Moment bounds for ions of spin 1/2 and 1 joined by two ligands at 90°

The cluster has seven orbitals and 11 electrons, with model parameters in eV:
- ion A: orbital d₁ at ε = −1; U = 6
- ligands L and M: orbitals x and y at ε = −6; U = 4, J = 1.2
- ion B: orbitals d₁ and d₂ at ε = −5; U = 6, J = 1
Each atom has Σ εᵢnᵢ + U Σ nᵢ↑nᵢ↓, plus Kanamori's (U − 5J/2)nᵢnⱼ − 2J Sᵢ·Sⱼ + J(c†ᵢ↑c†ᵢ↓cⱼ↓cⱼ↑ + h.c.) for each pair of its orbitals. The hopping −t Σσ (c†ᵢσ cⱼσ + h.c.) has t = 0.57 for A(d₁)–L(x), A(d₁)–L(y), B(d₁)–L(y), A(d₁)–M(x), A(d₁)–M(y) and B(d₁)–M(y); t = −0.57 for B(d₁)–L(x) and B(d₁)–M(x).

E(S) is this finite model's lowest energy with total spin S, measured from −32 eV, the rounded minimum without hopping. Do high-degree operators on single atoms or bilinears between atoms give the better lower bound?

Bounds are rounded outwards (lower ones down, upper ones up). Gaps and percentages come from the printed numbers, and those marked ≤ are rounded up.

Writing n(s) for n electrons with spin s, the interacting atoms have these lowest energies at and near their fillings:
- A: 0(0) at 0; 1(1/2) at −1; 2(0) at 4
- L and M: 2(0) at −9.2; 2(1) at −11.6; 3(1/2) at −12; 4(0) at −12
- B: 1(1/2) at −5; 2(0) at −5; 2(1) at −7; 3(1/2) at −2

Without hopping, a lowest state has 1(1/2) on A, 4(0) on L, 4(0) on M and 2(1) on B, at −1 − 12 − 12 − 7. With it, numerical eigenvectors give E(1/2) ≤ −0.49353 and E(3/2) ≤ −0.49491. For certified lower bounds we minimize ⟨H⟩ over symmetric moments that make ⟨X†Y⟩ positive semidefinite for X and Y in one list for the whole cluster, in a state annihilated by Σnᵢ − 11, by the total Sᶻ − S and S⁺, and by operators that lead to an impossible sector. The list always has 1, c, c† and the bilinears within each atom.

One route adds the bilinears between atoms, which gives the D, Q and G conditions. The other makes each interacting atom's density matrix positive, and adds the spin-½ parts of its cubic operators c†cc and quintic ones c†c†ccc, with adjoints, in which just one orbital, a hopping one, appears an odd number of times. For example, with L's orbitals numbered in order, the commutator of c₁↑ with that atom's energy is −6c₁↑ + 4n₁↓c₁↑ + 0.4n₂↑c₁↑ + 1.6n₂↓c₁↑ − 1.2S⁻₂c₁↓ + 1.2c†₁↓c₂↓c₂↑. Spin dressing adds Sᶻc↑ + S⁻c↓, with an ion's spin and another atom's hopping electron.

constraints | moments for each S | seconds | E(1/2) ≥ | E(3/2) ≥ | gap/|E(1/2)|
atomic density matrices | 179, 179 | 0.2 | −0.5199 | −0.49531 | 5.3%
those + cubic | 433, 433 | 1.6 | −0.5095 | −0.49492 | 3.2%
those + cubic + quintic | 937, 937 | 6.9 | −0.5089 | −0.49492 | 3.1%
DQG | 595, 595 | 2.4 | −0.49354 | −0.49492 | ≤0.01%
DQG + atomic density matrices | 607, 607 | 7.0 | −0.49354 | −0.49492 | ≤0.01%
both routes | 1271, 1271 | 29 | −0.49354 | −0.49492 | ≤0.01%
both + spin dressing | 1621, 1621 | 48 | −0.49354 | −0.49492 | ≤0.01%

For the doublet, which hopping takes down to −0.494 eV, DQG ends within 0.01 meV, while the atomic route leaves 15.37 meV. The trial states put the doublet 1.38 meV above the quartet, and the table proves at least 1.37 meV. These are some uncertified optimal moments for S = 1/2, each rounded on its own, where a hop is Σσ (c†c + h.c.).

mean of | first row | with cubic | DQG | last row | trial state, symmetrized
electrons in A(d₁) | 1.000 | 1.013 | 1.044 | 1.044 | 1.044
electrons in L(x) | 1.974 | 1.976 | 1.978 | 1.978 | 1.978
electrons in L(y) | 1.974 | 1.976 | 1.978 | 1.978 | 1.978
electrons in B(d₁) | 1.000 | 1.026 | 1.044 | 1.044 | 1.044
electrons in B(d₂) | 1.104 | 1.059 | 1.000 | 1.000 | 1.000
spin squared on A | 0.750 | 0.740 | 0.717 | 0.717 | 0.717
spin squared on B | 1.870 | 1.894 | 1.944 | 1.944 | 1.944
hop A(d₁)–L(x) | 0.228 | 0.222 | 0.206 | 0.206 | 0.206
hop A(d₁)–L(y) | 0.228 | 0.222 | 0.206 | 0.206 | 0.206
hop L(x)–B(d₁) | −0.228 | −0.216 | −0.206 | −0.206 | −0.206
hop L(y)–B(d₁) | 0.228 | 0.216 | 0.206 | 0.206 | 0.206
spin product of A and B | −0.906 | −0.905 | −0.934 | −0.934 | −0.934

Scaling every hopping changes the comparison as follows, leaving out S = 3/2 (within 1 meV throughout).

S | factor | E(S) ≤ | with cubic | gap | DQG | gap
1/2 | 0.25 | −0.032376 | −0.032435 | 0.18% | −0.032377 | ≤0.01%
1/2 | 0.5 | −0.12817 | −0.12915 | 0.76% | −0.12818 | ≤0.01%
1/2 | 2 | −1.75193 | −1.935 | 10% | −1.75194 | ≤0.01%
1/2 | 4 | −6.28671 | −6.523 | 3.8% | −6.28684 | ≤0.01%